# Aronszajn's intermediate Hamiltonians, which keep a few squares of a positive perturbation: two N–H σ bonds of chloramine with its N–H3 and N–H4 bonds stretched to 1.60 Å

Chloramine (ClH₂N, SMILES NCl), with its N–H3 and N–H4 bonds stretched from 1.02 to 1.60 Å. We keep 4 electrons in 4 localized RHF/def2-SVP orbitals, and freeze the other 22. Filled in the mean field: 1 = σ(N–H3), 2 = σ(N–H4). Empty: 3 = σ*(N–H3), 4 = σ*(N–H4). The exchange integrals (pq|pq) listed below are rounded up, to keep the repulsion positive.

H = Σ h_pq E_pq + ½ Σ (pq|rs) (E_pq E_rs − δ_qr E_ps), where E_pq = a†_p↑ a_q↑ + a†_p↓ a_q↓. It is defined by these rounded integrals, in units of 10 millihartree, with h_pq = h_qp and (pq|rs) = (qp|rs) = (rs|pq). Any others are zero.
h11 = −189, h22 = −189, h33 = −147, h44 = −147, h12 = −12, h13 = −26, h14 = −2, h23 = −2, h24 = −26, h34 = −1
(11|11) = 57, (11|22) = 39, (11|33) = 54, (11|44) = 37, (22|22) = 57, (22|33) = 37, (22|44) = 54, (33|33) = 56, (33|44) = 35, (44|44) = 56
(12|12) = 3, (13|13) = 18, (14|14) = 2, (23|23) = 2, (24|24) = 18, (34|34) = 2
(11|12) = 2, (11|13) = 5, (11|23) = 2, (11|24) = 12, (22|12) = 2, (22|13) = 12, (22|14) = 2, (22|24) = 5, (33|12) = 1, (33|14) = −1, (33|23) = 2, (33|24) = 11, (33|34) = −1, (44|12) = 1, (44|13) = 11, (44|14) = 2, (44|23) = −1, (44|34) = −1
(12|13) = 2, (12|14) = 1, (12|23) = 1, (12|24) = 2, (12|34) = 1, (13|14) = 1, (13|23) = −1, (13|24) = 6, (13|34) = −1, (14|23) = 1, (14|24) = −1, (14|34) = 1, (23|24) = 1, (23|34) = 1, (24|34) = −1

Proved bounds are rounded outwards, and the gaps between them come from the printed numbers. Means, estimates and other approximate numbers below are rounded one at a time, so a list of them can miss its exact total in the last digit, and one that shows as zero may just be small.

Let E be the lowest energy of 4 electrons in a singlet. The plan is to write H = B + V, where B's spectrum is known and V is positive, and then to keep just enough of V. We use the whole space to decide what to keep. But the proof needs V's action on only a few states, so it also works when there are infinitely many, provided that B has only finitely many levels, and no continuum, below E. Write n1 = E_11, T12 = E_12 + E_21 and so on.

## A trial state

H is small enough to diagonalize numerically, so we use the ground state and its energy to choose a short trial state, allowing up to nine configurations and 30 determinants in all. For an upper bound, mix these configurations, where |2↑0↓⟩ means a†_1↑ a†_1↓ a†_2↑ a†_4↓ acting on the vacuum, and so on:
φ1 = |2200⟩
φ2 = |2002⟩ + |0220⟩
φ3 = |↑↑↓↓⟩ + |↑↓↑↓⟩ − 2|↑↓↓↑⟩ − 2|↓↑↑↓⟩ + |↓↑↓↑⟩ + |↓↓↑↑⟩
φ4 = |0022⟩
φ5 = |2↑0↓⟩ − |2↓0↑⟩ + |↑2↓0⟩ − |↓2↑0⟩
φ6 = |↑↓20⟩ − |↓↑20⟩ + |↑↓02⟩ − |↓↑02⟩
φ7 = |20↑↓⟩ − |20↓↑⟩ + |02↑↓⟩ − |02↓↑⟩
φ8 = |↑02↓⟩ − |↓02↑⟩ + |0↑↓2⟩ − |0↓↑2⟩
φ9 = |2020⟩ + |0202⟩
The determinant |2200⟩ has the energy −2·189 − 2·189 + 57 + 57 + 4·39 − 2·3 = −492. By the Slater–Condon rules, the lower triangle of ⟨φi|H + 492|φj⟩ is
φ1: 0
φ2: 36, 154
φ3: −36, −60, 1110
φ4: 0, 36, −36, 152
φ5: 8, −12, −12, 0, 260
φ6: 4, −28, −36, −4, 12, 328
φ7: 4, −12, −84, −4, −16, −12, 316
φ8: 0, 12, −36, −4, 0, 28, 44, 464
φ9: 4, 10, 12, 4, 0, −28, −12, −12, 226
Take ψ = 500 φ1 − 111 φ2 + 9 φ3 + 27 φ4 − 18 φ5 − 13 φ6 − 9 φ7 + 5 φ8 − 6 φ9. Then ⟨ψ|H + 492|ψ⟩ = −2550140 and ⟨ψ|ψ⟩ = 278811, so E ≤ −492 − 2550140/278811 ≤ −501.14.

## Choosing the solvable part

Taking V to be the whole repulsion would leave a lowest energy of about −806, which is far too low. So put only the repulsion of the density's fluctuation into V. That is ½ Σ (pq|rs) δE_pq δE_rs, with each δE measured from its mean in φ1, and an exact Cholesky factorization shows that it is a sum of squares. What it leaves of H is
−384 − 37 n1 − 37 n2 − 4 n3 − 4 n4 − 5 T12 + 4.5 T13 + 0.5 T14 + 0.5 T23 + 4.5 T24 − T34
Squaring a_p ± a_q and its adjoint bounds each ±T_pq by n_p + n_q, by 4 − n_p − n_q, and so by 2. Use the first if φ1 has fewer than two electrons in p and q, the second if it has more, and otherwise 2. Putting those squares into V too leaves
B = −424 − 32 n1 − 32 n2 − 5 n3 − 5 n4

From here on, measure energies from −492, so that the upper bound from ψ is −9.14. With the occupations written in a row, the lowest of B's 20 singlet levels are
−60 for 2200, −33 for 2110, −33 for 2101, −33 for 1210, −33 for 1201, −6 for 2020, −6 for 2011, −6 for 2002
Each square that we keep will have rank one, so adding it to B can lift only one level past a given energy. So a tight bound needs a square for each level of B below E. If no level lies between E and the energy of ψ, that is five squares.

## Keeping one square

Since V = H − B is positive, the Cauchy–Schwarz inequality gives V ≥ V|ψ⟩⟨ψ|V/⟨ψ|V|ψ⟩. More generally, for several states u,
V ≥ Σ V|u_j⟩ (S⁻¹)_jk ⟨u_k|V, with S_jk = ⟨u_j|V|u_k⟩,
because the difference is (1 − R)† V (1 − R), for R = Σ |u_j⟩ (S⁻¹)_jk ⟨u_k|V. Call B plus the right-hand side H′. It acts on each u just as H does, so it is best to start with a good trial state.
For the normalized ψ, V has a mean of about 45.2, and Vψ has a length of about 48.3, with 99% of its weight on 2200, leaving out any smaller parts.

The lowest levels of H′ are now about −33.08, −33.00 and −33.00. In its lowest state, the part of V that has been left out has a mean of about 94.95.

## The second square

Let w be the lowest state of H′, normalized, and V′ the part of V that is left out. Adding a state χ to the u raises the energy of w by ⟨χ|V′|w⟩²/⟨χ|V′|χ⟩, but the lowest level can't rise past the present second one. For each new square, we evaluate that formula for every configuration of up to six determinants that the u don't already span. The leading candidates are those in the top three, either by that formula or by their weight in w. Here are the leading candidates out of 20 configurations, with computed values.

|2200⟩: weight 0.006 in w, raises its energy by 4.72, new lowest level −33.00
|2↑↓0⟩ − |2↓↑0⟩: weight 0.031 in w, raises its energy by 1.40, new lowest level −33.08
|2↑0↓⟩ − |2↓0↑⟩: weight 0.466 in w, raises its energy by 50.91, new lowest level −33.03
|↑2↓0⟩ − |↓2↑0⟩: weight 0.466 in w, raises its energy by 50.91, new lowest level −33.03

Take χ1 = |2↑0↓⟩ − |2↓0↑⟩, which raises the energy of w the most, since we choose by that while the second level is below the upper bound. For the normalized χ1, V has a mean of about 87.0, and Vχ1 has a length of about 90.6, with 92% of its weight on 2101 and 3.9% on 0121, leaving out any smaller parts.

The lowest levels of H′ are now about −33.03, −33.00 and −33.00. In its lowest state, the part of V that has been left out has a mean of about 81.30.

## The third square

|2↑↓0⟩ − |2↓↑0⟩: weight 0.065 in w, raises its energy by 2.75, new lowest level −33.03
|↑2↓0⟩ − |↓2↑0⟩: weight 0.811 in w, raises its energy by 68.45, new lowest level −33.01
|↑20↓⟩ − |↓20↑⟩: weight 0.111 in w, raises its energy by 9.19, new lowest level −33.03

Take χ2 = |↑2↓0⟩ − |↓2↑0⟩. For the normalized χ2, V has a mean of about 87.0, and Vχ2 has a length of about 90.6, with 92% of its weight on 1210 and 3.9% on 1012, leaving out any smaller parts.

The lowest levels of H′ are now about −33.01, −33.00 and −9.32. In its lowest state, the part of V that has been left out has a mean of about 72.71.

## The fourth square

|2200⟩: weight 0.001 in w, raises its energy by 0.10, new lowest level −33.00
|2↑↓0⟩ − |2↓↑0⟩: weight 0.499 in w, raises its energy by 36.94, new lowest level −33.00
|↑20↓⟩ − |↓20↑⟩: weight 0.499 in w, raises its energy by 36.94, new lowest level −33.00
|↑↓↑↓⟩ − |↑↓↓↑⟩ − |↓↑↑↓⟩ + |↓↑↓↑⟩: weight 0.000 in w, raises its energy by 0.57, new lowest level −33.00

Take χ3 = |2↑↓0⟩ − |2↓↑0⟩. For the normalized χ3, V has a mean of about 72.0, and Vχ3 has a length of about 74.0, with 95% of its weight on 2110 and 2.2% on 1120, leaving out any smaller parts.

The lowest levels of H′ are now about −33.00, −9.33 and −7.82. In its lowest state, the part of V that has been left out has a mean of about 71.36.

## The fifth square

|2200⟩: weight 0.000 in w, raises its energy by 0.05, new lowest level −32.99
|↑20↓⟩ − |↓20↑⟩: weight 0.996 in w, raises its energy by 71.36, new lowest level −9.33
|↑↓02⟩ − |↓↑02⟩: weight 0.000 in w, raises its energy by 1.38, new lowest level −32.69
|02↑↓⟩ − |02↓↑⟩: weight 0.000 in w, raises its energy by 1.00, new lowest level −32.76
|0022⟩: weight 0.000 in w, raises its energy by 0.00, new lowest level −33.00

Take χ4 = |↑20↓⟩ − |↓20↑⟩. For the normalized χ4, V has a mean of about 72.0, and Vχ4 has a length of about 74.0, with 95% of its weight on 1201 and 2.2% on 1102, leaving out any smaller parts.

The lowest levels of H′ are now about −9.33, −8.00 and −7.65. In its lowest state, the part of V that has been left out has a mean of about 0.96.
The lowest level is now within about 12% of the upper bound, which is our rule for stopping.

## Proving the bound

Completing squares in two different orders shows that the number of levels of H′ below L is the number of levels of B below L, less the number of negative eigenvalues of the Weinstein–Aronszajn matrix
W_jk = S_jk + ⟨u_j|V (B − L)⁻¹ V|u_k⟩.
Take L = −9.34, which has five levels of B below it. With the states as written, and not normalized, the lower triangle of W is about
ψ: −7859
χ1: −772, −427
χ2: −772, −107, −427
χ3: −586, 5.51, −49.3, −151
χ4: −586, −49.3, 5.51, −18.9, −151
Gaussian elimination in exact arithmetic, on the unrounded matrix, gives pivots of about −7859, −351, −348, −96 and −89, of which five are negative. So H′ has no level below L, and E ≥ −492 − 9.34 = −501.34.

## Result

So −501.34 ≤ E ≤ −501.14 is proved for this Hamiltonian. The window is 0.20 wide (about 2.0 millihartree), against the 9.14 by which the upper bound lies below the mean-field determinant. Diagonalizing in floating point gives E ≈ −501.18, which isn't part of the proof.

# The same method for 4 electrons in 5 orbitals of methylborane

Methylborane (CH₅B, SMILES CB). Bond lengths in Å: C–B 1.57; B–H7 1.17. We keep 4 electrons in 5 localized RHF/6-31G orbitals, and freeze the other 12. Filled in the mean field: 1 = σ(C–B), 2 = σ(B–H7). Empty: 3 = p(B), 4 = σ*(C–B), 5 = σ*(B–H7). The exchange integrals (pq|pq) listed below are rounded up, to keep the repulsion positive.

H = Σ h_pq E_pq + ½ Σ (pq|rs) (E_pq E_rs − δ_qr E_ps), where E_pq = a†_p↑ a_q↑ + a†_p↓ a_q↓. It is defined by these rounded integrals, in units of 5 millihartree, with h_pq = h_qp and (pq|rs) = (qp|rs) = (rs|pq). Any others are zero.
h11 = −391, h22 = −371, h33 = −283, h44 = −216, h55 = −210, h12 = −19, h14 = 16, h15 = −7, h24 = 10, h25 = −14, h34 = 1, h45 = 11
(11|11) = 131, (11|22) = 67, (11|33) = 82, (11|44) = 115, (11|55) = 72, (22|22) = 127, (22|33) = 82, (22|44) = 71, (22|55) = 118, (33|33) = 96, (33|44) = 83, (33|55) = 84, (44|44) = 110, (44|55) = 76, (55|55) = 120
(12|12) = 2, (13|13) = 5, (14|14) = 26, (15|15) = 4, (23|23) = 7, (24|24) = 4, (25|25) = 29, (34|34) = 7, (35|35) = 6, (45|45) = 5
(11|12) = 1, (11|14) = 9, (11|15) = −1, (11|24) = −6, (11|25) = 14, (11|45) = −2, (22|12) = 2, (22|14) = −14, (22|15) = 5, (22|24) = 1, (22|25) = −11, (22|45) = −4, (33|12) = 2, (33|14) = −14, (33|15) = 1, (33|24) = −1, (33|25) = 15, (44|12) = 1, (44|14) = 6, (44|15) = −1, (44|24) = −4, (44|25) = 14, (44|45) = −1, (55|12) = 1, (55|14) = −15, (55|15) = 4, (55|24) = 1, (55|25) = −11, (55|45) = −2
(12|14) = −2, (12|15) = 2, (12|24) = −2, (12|25) = 1, (12|45) = −2, (13|23) = 3, (13|34) = −5, (13|35) = 3, (14|15) = −1, (14|24) = −1, (14|25) = −4, (14|45) = −1, (15|24) = −2, (15|25) = −1, (15|45) = −3, (23|34) = −3, (23|35) = 6, (24|25) = −2, (24|45) = 3, (25|45) = 2, (34|35) = −3

Let E be the lowest energy of 4 electrons in a singlet.

## A trial state

H is small enough to diagonalize numerically, so we use the ground state and its energy to choose a short trial state, allowing up to nine configurations and 30 determinants in all. For an upper bound, mix these configurations, where |↑↓200⟩ means a†_1↑ a†_2↓ a†_3↑ a†_3↓ acting on the vacuum, and so on:
φ1 = |22000⟩
φ2 = |20002⟩
φ3 = |02020⟩
φ4 = |20200⟩
φ5 = |↑↑0↓↓⟩ + |↑↓0↑↓⟩ − 2|↑↓0↓↑⟩ − 2|↓↑0↑↓⟩ + |↓↑0↓↑⟩ + |↓↓0↑↑⟩
φ6 = |02200⟩
φ7 = |↑↓200⟩ − |↓↑200⟩
φ8 = |00022⟩
φ9 = |↑↓002⟩ − |↓↑002⟩
The determinant |22000⟩ has the energy −2·391 − 2·371 + 131 + 127 + 4·67 − 2·2 = −1002. By the Slater–Condon rules, the lower triangle of ⟨φi|H + 1002|φj⟩ is
φ1: 0
φ2: 29, 331
φ3: 26, 0, 341
φ4: 7, 6, 0, 199
φ5: 24, 12, 12, 0, 4272
φ6: 5, 0, 7, 2, 0, 231
φ7: −6, 0, 0, −34, −18, −32, 310
φ8: 0, 26, 29, 0, 24, 0, 0, 674
φ9: 2, −30, 0, 0, 30, 0, 12, −2, 712
Take ψ = 200 φ1 − 17 φ2 − 15 φ3 − 6 φ4 − φ5 − 3 φ6 + 3 φ7 + φ8 − φ9. Then ⟨ψ|H + 1002|ψ⟩ = −201753 and ⟨ψ|ψ⟩ = 40592, so E ≤ −1002 − 201753/40592 ≤ −1006.97.

## Choosing the solvable part

Taking V to be the whole repulsion would leave a lowest energy of about −1531, which is far too low. So put only the repulsion of the density's fluctuation into V. That is ½ Σ (pq|rs) δE_pq δE_rs, with each δE measured from its mean in φ1, and an exact Cholesky factorization shows that it is a sum of squares. What it leaves of H is
−784 − 79 n1 − 67.5 n2 − 15.5 n3 + 80 n4 + 88 n5 − 15 T12 + 3.5 T14 − 2 T15 + 3 T24 − 2.5 T25 + T34 + 3.5 T45
Squaring a_p ± a_q and its adjoint bounds each ±T_pq by n_p + n_q, by 4 − n_p − n_q, and so by 2. Use the first if φ1 has fewer than two electrons in p and q, the second if it has more, and otherwise 2. Putting those squares into V too leaves
B = −866 − 64 n1 − 52.5 n2 − 16.5 n3 + 75.5 n4 + 84.5 n5

From here on, measure energies from −1002, so that the upper bound from ψ is −4.97. With the occupations written in a row, the lowest of B's 50 singlet levels are
−97 for 22000, −61 for 21100, −49.5 for 12100, −25 for 20200, −13.5 for 11200, −2 for 02200, 31 for 21010, 40 for 21001
Each square that we keep will have rank one, so adding it to B can lift only one level past a given energy. So a tight bound needs a square for each level of B below E. If no level lies between E and the energy of ψ, that is five squares.

## Keeping one square

For the normalized ψ, V has a mean of about 88.3, and Vψ has a length of about 94.3, with 94% of its weight on 22000, 2.8% on 20002 and 2.2% on 02020, leaving out any smaller parts.

The lowest levels of H′ are now about −61.00, −49.50 and −25.02. In its lowest state, the part of V that has been left out has a mean of about 138.00.

## The second square

Here are the leading candidates out of 50 configurations, with computed values.

|22000⟩: weight 0.000 in w, raises its energy by 0.00, new lowest level −61.00
|2↑↓00⟩ − |2↓↑00⟩: weight 1.000 in w, raises its energy by 138.00, new lowest level −49.76
|2↑0↓0⟩ − |2↓0↑0⟩: weight 0.000 in w, raises its energy by 0.01, new lowest level −61.00
|20↑0↓⟩ − |20↓0↑⟩: weight 0.000 in w, raises its energy by 6.37, new lowest level −58.24
|0↑↓20⟩ − |0↓↑20⟩: weight 0.000 in w, raises its energy by 3.48, new lowest level −58.98

Take χ1 = |2↑↓00⟩ − |2↓↑00⟩. For the normalized χ1, V has a mean of about 138.0, and Vχ1 has a length of about 146.0, with 89% of its weight on 21100, 5.1% on 20101, 3.2% on 01120 and 1.9% on 12100, leaving out any smaller parts.

The lowest levels of H′ are now about −49.76, −25.02 and −13.52. In its lowest state, the part of V that has been left out has a mean of about 132.19.

## The third square

|20↑0↓⟩ − |20↓0↑⟩: weight 0.000 in w, raises its energy by 0.16, new lowest level −49.69
|↑2↓00⟩ − |↓2↑00⟩: weight 0.975 in w, raises its energy by 132.19, new lowest level −25.02
|↑0↓02⟩ − |↓0↑02⟩: weight 0.000 in w, raises its energy by 4.23, new lowest level −47.31
|02↑↓0⟩ − |02↓↑0⟩: weight 0.000 in w, raises its energy by 4.57, new lowest level −47.83
|0↑↓20⟩ − |0↓↑20⟩: weight 0.000 in w, raises its energy by 0.03, new lowest level −49.74

Take χ2 = |↑2↓00⟩ − |↓2↑00⟩. For the normalized χ2, V has a mean of about 138.5, and Vχ2 has a length of about 146.5, with 89% of its weight on 12100, 3.9% on 02110, 3.9% on 10102 and 1.9% on 21100, leaving out any smaller parts.

The lowest levels of H′ are now about −25.02, −13.52 and −5.39. In its lowest state, the part of V that has been left out has a mean of about 224.28.

## The fourth square

|22000⟩: weight 0.001 in w, raises its energy by 25.74, new lowest level −18.60
|20200⟩: weight 0.998 in w, raises its energy by 224.28, new lowest level −13.65
|20002⟩: weight 0.000 in w, raises its energy by 0.26, new lowest level −24.88
|↑↓200⟩ − |↓↑200⟩: weight 0.000 in w, raises its energy by 3.53, new lowest level −24.80

Take χ3 = |20200⟩. For the normalized χ3, V has a mean of about 224.0, and Vχ3 has a length of about 227.8, with 97% of its weight on 20200, leaving out any smaller parts.

The lowest levels of H′ are now about −13.65, −5.40 and −1.94. In its lowest state, the part of V that has been left out has a mean of about 163.83.

## The fifth square

|22000⟩: weight 0.002 in w, raises its energy by 6.92, new lowest level −11.18
|20002⟩: weight 0.000 in w, raises its energy by 0.00, new lowest level −13.65
|↑↓200⟩ − |↓↑200⟩: weight 0.985 in w, raises its energy by 163.83, new lowest level −5.41
|↑020↓⟩ − |↓020↑⟩: weight 0.000 in w, raises its energy by 2.98, new lowest level −12.48

Take χ4 = |↑↓200⟩ − |↓↑200⟩. For the normalized χ4, V has a mean of about 168.5, and Vχ4 has a length of about 175.9, with 92% of its weight on 11200, 2.2% on 10201, 1.9% on 20200 and 1.7% on 01210, leaving out any smaller parts.

The lowest levels of H′ are now about −5.41, −2.16 and 30.93. In its lowest state, the part of V that has been left out has a mean of about 4.27.
The lowest level is now within about 12% of the upper bound, which is our rule for stopping.

## Proving the bound

Take L = −5.41, which has five levels of B below it. With the states as written, and not normalized, the lower triangle of W is about
ψ: −717
χ1: 9.11, −392
χ2: 5.75, −188, −579
χ3: 601, −0.275, 0.0552, −2401
χ4: −2078, 0.370, 0.00606, 1040, −6418
Gaussian elimination in exact arithmetic, on the unrounded matrix, gives pivots of about −717, −392, −488, −1897 and −135, of which five are negative. So H′ has no level below L, and E ≥ −1002 − 5.41 = −1007.41.

## Result

So −1007.41 ≤ E ≤ −1006.97 is proved for this Hamiltonian. The window is 0.44 wide (about 2.2 millihartree), against the 4.97 by which the upper bound lies below the mean-field determinant. Diagonalizing in floating point gives E ≈ −1007.14, which isn't part of the proof.

# The same method for 3 electrons in 5 orbitals of ON···H···BeH with H1 1.29 Å from N and 1.51 Å from Be

The reacting complex ON···H···BeH, with H1 1.29 Å from N and 1.51 Å from Be, in a straight line. It lies in the xy plane. We keep 3 electrons in 5 localized ROHF/def2-SVP orbitals of the doublet, and freeze the other 18. Filled in the mean field: 1 = σ(N–H1–Be). Half filled: 2 = p(N) − sp(Be). Empty: 3 = pz(Be), 4 = p(Be), 5 = σ*(N–H1–Be). The exchange integrals (pq|pq) listed below are rounded up, to keep the repulsion positive.

H = Σ h_pq E_pq + ½ Σ (pq|rs) (E_pq E_rs − δ_qr E_ps), where E_pq = a†_p↑ a_q↑ + a†_p↓ a_q↓. It is defined by these rounded integrals, in millihartree, with h_pq = h_qp and (pq|rs) = (qp|rs) = (rs|pq). Any others are zero.
h11 = −1539, h22 = −1059, h33 = −663, h44 = −662, h55 = −668, h12 = −108, h14 = −3, h15 = 154, h25 = −65, h45 = −1
(11|11) = 541, (11|22) = 417, (11|33) = 279, (11|44) = 279, (11|55) = 534, (22|22) = 441, (22|33) = 236, (22|44) = 237, (22|55) = 397, (33|33) = 366, (33|44) = 327, (33|55) = 295, (44|44) = 366, (44|55) = 295, (55|55) = 564
(12|12) = 108, (13|13) = 17, (14|14) = 17, (15|15) = 121, (23|23) = 18, (24|24) = 18, (25|25) = 69, (34|34) = 20, (35|35) = 20, (45|45) = 20
(11|12) = 22, (11|14) = 2, (11|15) = −113, (11|25) = 41, (22|12) = 86, (22|14) = 1, (22|15) = −4, (22|24) = −1, (22|25) = 80, (22|45) = 1, (33|12) = −59, (33|15) = 8, (33|25) = −50, (44|12) = −59, (44|15) = 8, (44|25) = −50, (55|12) = 6, (55|14) = 1, (55|15) = −133, (55|24) = 1, (55|25) = 31
(12|15) = 16, (12|24) = −1, (12|25) = 74, (13|23) = −17, (13|35) = 16, (14|15) = −1, (14|24) = −17, (14|45) = 16, (15|24) = −1, (15|25) = −3, (15|45) = 1, (23|35) = −18, (24|45) = −18

Let E be the lowest energy of 3 electrons in a doublet.

## A trial state

H is small enough to diagonalize numerically, so we use the ground state and its energy to choose a short trial state, allowing up to nine configurations and 30 determinants in all. For an upper bound, mix these configurations, where |2↑000⟩ means a†_1↑ a†_1↓ a†_2↑ acting on the vacuum, and so on:
φ1 = |2↑000⟩
φ2 = |↑↑00↓⟩ − 2|↑↓00↑⟩ + |↓↑00↑⟩
φ3 = |0↑002⟩
φ4 = |2000↑⟩
φ5 = |↑0200⟩
φ6 = |0↑200⟩
φ7 = |↑0020⟩
φ8 = |0↑020⟩
The determinant |2↑000⟩ has the energy −2·1539 − 1059 + 541 + 2·417 − 108 = −2870. By the Slater–Condon rules, the lower triangle of ⟨φi|H + 2870|φj⟩ is
φ1: 0
φ2: −222, 5517
φ3: 121, 222, 1764
φ4: 1, 240, −16, 612
φ5: 17, −54, 0, −16, 912
φ6: 17, 0, 20, 0, −209, 1305
φ7: 17, −54, 0, −16, 20, 0, 914
φ8: 17, 0, 20, 0, 0, 20, −209, 1309
Take ψ = 200 φ1 + 9 φ2 − 15 φ3 − 4 φ4 − 4 φ5 − 3 φ6 − 4 φ7 − 3 φ8. Then ⟨ψ|H + 2870|ψ⟩ = −793509 and ⟨ψ|ψ⟩ = 40777, so E ≤ −2870 − 793509/40777 ≤ −2889.4.

## Choosing the solvable part

Taking V to be the whole repulsion would leave a lowest energy of about −4223, which is far too low. So put only the repulsion of the density's fluctuation into V. That is ½ Σ (pq|rs) δE_pq δE_rs, with each δE measured from its mean in φ1, and an exact Cholesky factorization shows that it is a sum of squares. What it leaves of H is
−2136.5 − 442 n1 − 111 n2 − 89.5 n3 − 87.5 n4 + 400 n5 − 13.5 T12 + T14 − 6 T15 − 0.5 T24 + 51.5 T25 + 0.5 T45
Squaring a_p ± a_q and its adjoint bounds each ±T_pq by n_p + n_q, by 4 − n_p − n_q, and so by 2. Use the first if φ1 has fewer than two electrons in p and q, the second if it has more, and otherwise 2. Putting those squares into V too leaves
B = −2204.5 − 428.5 n1 − 149.5 n2 − 89.5 n3 − 88.5 n4 + 348 n5

From here on, measure energies from −2870, so that the upper bound from ψ is −19.4. With the occupations written in a row, the lowest of B's 40 doublet levels are
−341 for 21000, −281 for 20100, −280 for 20010, −62 for 12000, −2 for 11100 (two states), −1 for 11010 (two states), 58 for 10200
Each square that we keep will have rank one, so adding it to B can lift only one level past a given energy. So a tight bound needs a square for each level of B below E. If no level lies between E and the energy of ψ, that is four squares.

## Keeping one square

For the normalized ψ, V has a mean of about 303, and Vψ has a length of about 333, with 91% of its weight on 21000, 7.0% on 01002 and 1.8% on 11001, leaving out any smaller parts.

The lowest levels of H′ are now about −281.0, −280.0 and −62.6. In its lowest state, the part of V that has been left out has a mean of about 492.0.

## The second square

Here are the leading candidates out of 40 configurations, with computed values.

|2↑000⟩: weight 0.000 in w, raises its energy by 0.0, new lowest level −281.0
|20↑00⟩: weight 1.000 in w, raises its energy by 492.0, new lowest level −280.0
|200↑0⟩: weight 0.000 in w, raises its energy by 0.0, new lowest level −281.0
|↑↓↑00⟩ − |↓↑↑00⟩: weight 0.000 in w, raises its energy by 58.8, new lowest level −280.0
|00↑02⟩: weight 0.000 in w, raises its energy by 20.0, new lowest level −280.0

Take χ1 = |20↑00⟩. For the normalized χ1, V has a mean of about 492, and Vχ1 has a length of about 557, with 78% of its weight on 20100, 12% on 11100, 4.7% on 00102 and 3.8% on 02100, leaving out any smaller parts.

The lowest levels of H′ are now about −280.0, −66.6 and −62.6. In its lowest state, the part of V that has been left out has a mean of about 492.0.

## The third square

|2↑000⟩: weight 0.000 in w, raises its energy by 0.0, new lowest level −280.0
|200↑0⟩: weight 1.000 in w, raises its energy by 492.0, new lowest level −66.6
|2000↑⟩: weight 0.000 in w, raises its energy by 0.0, new lowest level −280.0
|↑↓0↑0⟩ − |↓↑0↑0⟩: weight 0.000 in w, raises its energy by 58.7, new lowest level −263.4
|000↑2⟩: weight 0.000 in w, raises its energy by 20.0, new lowest level −266.7

Take χ2 = |200↑0⟩. For the normalized χ2, V has a mean of about 492, and Vχ2 has a length of about 557, with 78% of its weight on 20010, 12% on 11010, 4.7% on 00012 and 3.8% on 02010, leaving out any smaller parts.

The lowest levels of H′ are now about −66.6, −65.6 and −62.5. In its lowest state, the part of V that has been left out has a mean of about 359.2.

## The fourth square

|↑↓↑00⟩ − |↓↑↑00⟩: weight 0.620 in w, raises its energy by 349.8, new lowest level −65.6
2|↑↑↓00⟩ − |↑↓↑00⟩ − |↓↑↑00⟩: weight 0.007 in w, raises its energy by 2.2, new lowest level −66.3
|02↑00⟩: weight 0.007 in w, raises its energy by 16.2, new lowest level −65.6
2|0↑↑0↓⟩ − |0↑↓0↑⟩ − |0↓↑0↑⟩: weight 0.000 in w, raises its energy by 41.5, new lowest level −65.6

Take χ3 = |↑↓↑00⟩ − |↓↑↑00⟩. For the normalized χ3, V has a mean of about 634, and Vχ3 has a length of about 709, with 80% of its weight on 11100, 10% on 01101, 7.4% on 20100 and 2.1% on 02100, leaving out any smaller parts.

The lowest levels of H′ are now about −65.6, −62.5 and −19.2. In its lowest state, the part of V that has been left out has a mean of about 360.1.

## The fifth square

|↑2000⟩: weight 0.015 in w, raises its energy by 6.3, new lowest level −65.6
|↑↓0↑0⟩ − |↓↑0↑0⟩: weight 0.609 in w, raises its energy by 344.3, new lowest level −62.6
2|↑↑0↓0⟩ − |↑↓0↑0⟩ − |↓↑0↑0⟩: weight 0.007 in w, raises its energy by 2.2, new lowest level −65.4
|020↑0⟩: weight 0.007 in w, raises its energy by 15.9, new lowest level −62.7
2|0↑0↑↓⟩ − |0↑0↓↑⟩ − |0↓0↑↑⟩: weight 0.000 in w, raises its energy by 40.8, new lowest level −62.6

Take χ4 = |↑↓0↑0⟩ − |↓↑0↑0⟩. For the normalized χ4, V has a mean of about 635, and Vχ4 has a length of about 710, with 80% of its weight on 11010, 10% on 01011, 7.4% on 20010 and 2.1% on 02010, leaving out any smaller parts.

The lowest levels of H′ are now about −62.6, −19.2 and −4.1. In its lowest state, the part of V that has been left out has a mean of about 435.0.

## The sixth square

|2↑000⟩: weight 0.016 in w, raises its energy by 4.4, new lowest level −60.6
|2000↑⟩: weight 0.000 in w, raises its energy by 11.8, new lowest level −59.0
|↑2000⟩: weight 0.984 in w, raises its energy by 434.9, new lowest level −20.0
|↑↓00↑⟩ − |↓↑00↑⟩: weight 0.000 in w, raises its energy by 0.7, new lowest level −62.3
2|↑↑00↓⟩ − |↑↓00↑⟩ − |↓↑00↑⟩: weight 0.000 in w, raises its energy by 9.5, new lowest level −58.0

Take χ5 = |↑2000⟩. For the normalized χ5, V has a mean of about 442, and Vχ5 has a length of about 466, with 90% of its weight on 12000, 2.5% on 20001, 2.4% on 02001 and 2.3% on 11001, leaving out any smaller parts.

The lowest levels of H′ are now about −20.0, −4.1 and −3.1. In its lowest state, the part of V that has been left out has a mean of about 0.9.
The lowest level is now within about 12% of the upper bound, which is our rule for stopping.

## Proving the bound

Take L = −20.1, which has four levels of B below it. With the states as written, and not normalized, the lower triangle of W is about
ψ: −31385
χ1: 0, 1706
χ2: 2978, 0, 1593
χ3: 0, −9369, 0, 45537
χ4: −13936, 0, −8881, 0, 43349
χ5: −11765, 0, −19.6, 0, 25.1, −4157
Gaussian elimination in exact arithmetic, on the unrounded matrix, gives pivots of about −31385, 1706, 1876, −5909, −5956 and −290, of which four are negative. So H′ has no level below L, and E ≥ −2870 − 20.1 = −2890.1.

## Result

So −2890.1 ≤ E ≤ −2889.4 is proved for this Hamiltonian. The window is 0.7 millihartree wide, against the 19.4 by which the upper bound lies below the mean-field determinant. Diagonalizing in floating point gives E ≈ −2889.8, which isn't part of the proof.